A sum of squares for a Heisenberg magnet on a graph of six sites and six bonds

Site i has spin sᵢ and spin vector Sᵢ (ħ = 1). Enclose the lowest eigenvalue E₀ of
  (a) H = 2S₁·S₂ + 5S₂·S₃ + 2S₂·S₄ + 2S₃·S₅ + 5S₄·S₅ + 2S₄·S₆, with all spins 1/2
  (b) H = −S₁·S₂ − S₂·S₃ − S₂·S₄ + S₃·S₅ − S₄·S₅ − S₄·S₆, with all spins 1/2

Bounds are rounded outwards (lower ones down, upper ones up). Percentages come from the rounded numbers as printed.

(a) The aim is to write the energy as a constant plus squares A†A, whose means cannot be negative. Write [i j] for 4Sᵢ·Sⱼ. For spins ½, [i j]² = 3 − 2[i j] and [i j][j k] + [j k][i j] = 2[i k]. H is unchanged by the site permutation (1 6)(2 4)(3 5). Average the ground state over the group that this generates, and write ≃ between operators that then have equal means. Let K = 4H ≃ 4[1 2] + 10[2 3] + 2[2 4] + 2[3 5], and take
  A₁ = 8 + [2 4] + 2[4 5] + 2[4 6] + [5 6]
    A₁² = 94 + 14[2 4] + 28[4 5] + 28[4 6] + 22[5 6] + 4[2 5] + 4[2 6] + 2[2 4][5 6] ≃ 94 + 14[2 4] + 28[2 3] + 28[1 2] + 22[1 3] + 4[2 5] + 4[1 4] + 2[1 3][2 4]
  A₂ = [2 4] + 2[2 5] − [5 6]
    A₂² = 18 − 2[2 4] + 4[4 5] − 2[2 4][5 6] − 8[2 5] − 4[2 6] − 2[5 6] ≃ 18 − 2[2 4] + 4[2 3] − 2[1 3][2 4] − 8[2 5] − 4[1 4] − 2[1 3]
  A₃ = 10 − [1 3] + 3[2 3] + [3 5]
    A₃² = 133 − 22[1 3] + 42[2 3] + 18[3 5] − 6[1 2] − 2[1 5] + 6[2 5]
Let W = 3A₁² + 3A₂² + 2A₃², and compare it with the energy term by term:
operator | coefficient in W | in 18K
[1 2] | 3·28 + 2·(−6) = 72 | 72
[2 3] | 3·28 + 3·4 + 2·42 = 180 | 180
[2 4] | 3·14 + 3·(−2) = 36 | 36
[3 5] | 2·18 = 36 | 36
[1 3] | 3·22 + 3·(−2) + 2·(−22) = 16 | 0
[2 5] | 3·4 + 3·(−8) + 2·6 = 0 | 0
[1 4] | 3·4 + 3·(−4) = 0 | 0
[1 3][2 4] | 3·2 + 3·(−2) = 0 | 0
[1 5] | 2·(−2) = −4 | 0
1 | 3·94 + 3·18 + 2·133 = 602 | 0
So 18K ≃ W − 602 − 16[1 3] + 4[1 5]. As ⟨W⟩ ≥ 0 and each bracket is −3 or 1, 4E₀ ≥ (−602 − 16 − 12)/18 = −35.

For an upper bound, take 4a − 2b + c, where a = (1,6)(2,3)(4,5), b = (1,2)(3,5)(4,6), c = (1,5)(2,4)(3,6) are products of singlets (↑↓ − ↓↑)/√2. Between two of them, Sᵢ·Sⱼ is −3/4 or 3/4 times the overlap if their bonds link i to j in an odd or even number of steps, and otherwise 0. So
  ⟨a|H|a⟩ = (3/4)(−5 − 5) = −15/2
  ⟨a|b⟩ = −1/4, ⟨a|H|b⟩ = (−3/16)(−2 − 5 − 2 − 2 − 5 − 2) = 27/8
  ⟨a|c⟩ = 1/4, ⟨a|H|c⟩ = (3/16)(−2 − 5 − 2 − 2 − 5 − 2) = −27/8
  ⟨b|H|b⟩ = (3/4)(−2 − 2 − 2) = −9/2
  ⟨b|c⟩ = −1/4, ⟨b|H|c⟩ = (−3/16)(−2 − 5 − 2 − 2 − 5 − 2) = 27/8
  ⟨c|H|c⟩ = (3/4)(−2) = −3/2
and ⟨H⟩ = [16·(−15/2) − 16·(27/8) + 8·(−27/8) + 4·(−9/2) − 4·(27/8) − 3/2]/[16 − 16·(−1/4) + 8·(1/4) + 4 − 4·(−1/4) + 1] = −117/14 ≤ −8.3571.

Hence −8.75 ≤ E₀ ≤ −8.3571, a gap of 4.7% of the trial energy's depth below the spectrum's mean (at 0). Numerically (uncertified) E₀ ≈ −8.3781, so the lower bound has 95% of the slack.

(b) Average as before. Let K = 4H ≃ −2[1 2] − 2[2 3] − [2 4] + [3 5], and take
  A₁ = 3 − 3[2 4] − 4[3 4] − 7[4 5]
    A₁² = 231 − 36[2 4] − 56[3 4] − 140[4 5] + 24[2 3] + 42[2 5] + 56[3 5] ≃ 231 − 36[2 4] − 14[2 5] − 116[2 3] + 56[3 5]
  A₂ = 8 − 2[2 3] − 2[2 4] + [3 4] + 2[3 5]
    A₂² = 103 − 44[2 3] − 44[2 4] + 22[3 4] + 24[3 5] − 8[2 5] − 8[2 4][3 5] + 4[4 5] ≃ 103 − 40[2 3] − 44[2 4] + 14[2 5] + 24[3 5] − 8[2 4][3 5]
Let W = A₁² + A₂²:
operator | in W | in 80K
[1 2] | 0 | −160
[2 3] | −116 − 40 = −156 | −160
[2 4] | −36 − 44 = −80 | −80
[3 5] | 56 + 24 = 80 | 80
[2 5] | −14 + 14 = 0 | 0
[2 4][3 5] | −8 | 0
1 | 231 + 103 = 334 | 0
So 80K ≃ W − 334 − 160[1 2] − 4[2 3] + 8[2 4][3 5]. Thus 4E₀ ≥ (−334 − 160 − 4 − 24)/80 = −6.525.

For an upper bound, take the state with
  the singlet S₃·S₅ = −3/4
  S₁ᶻ = S₂ᶻ = S₄ᶻ = S₆ᶻ = 1/2
A bond between separate factors of the state gives ⟨Sᵢᶻ⟩⟨Sⱼᶻ⟩. This gives ⟨H⟩ = −(1/2)·(1/2) − (1/2)·(1/2) − 3/4 − (1/2)·(1/2) = −3/2 = −1.5.

Hence −1.6313 ≤ E₀ ≤ −1.5, a gap of 8.8% of the trial energy's depth below the spectrum's mean (at 0). Numerically E₀ ≈ −1.6051, so the upper bound has 80% of the slack.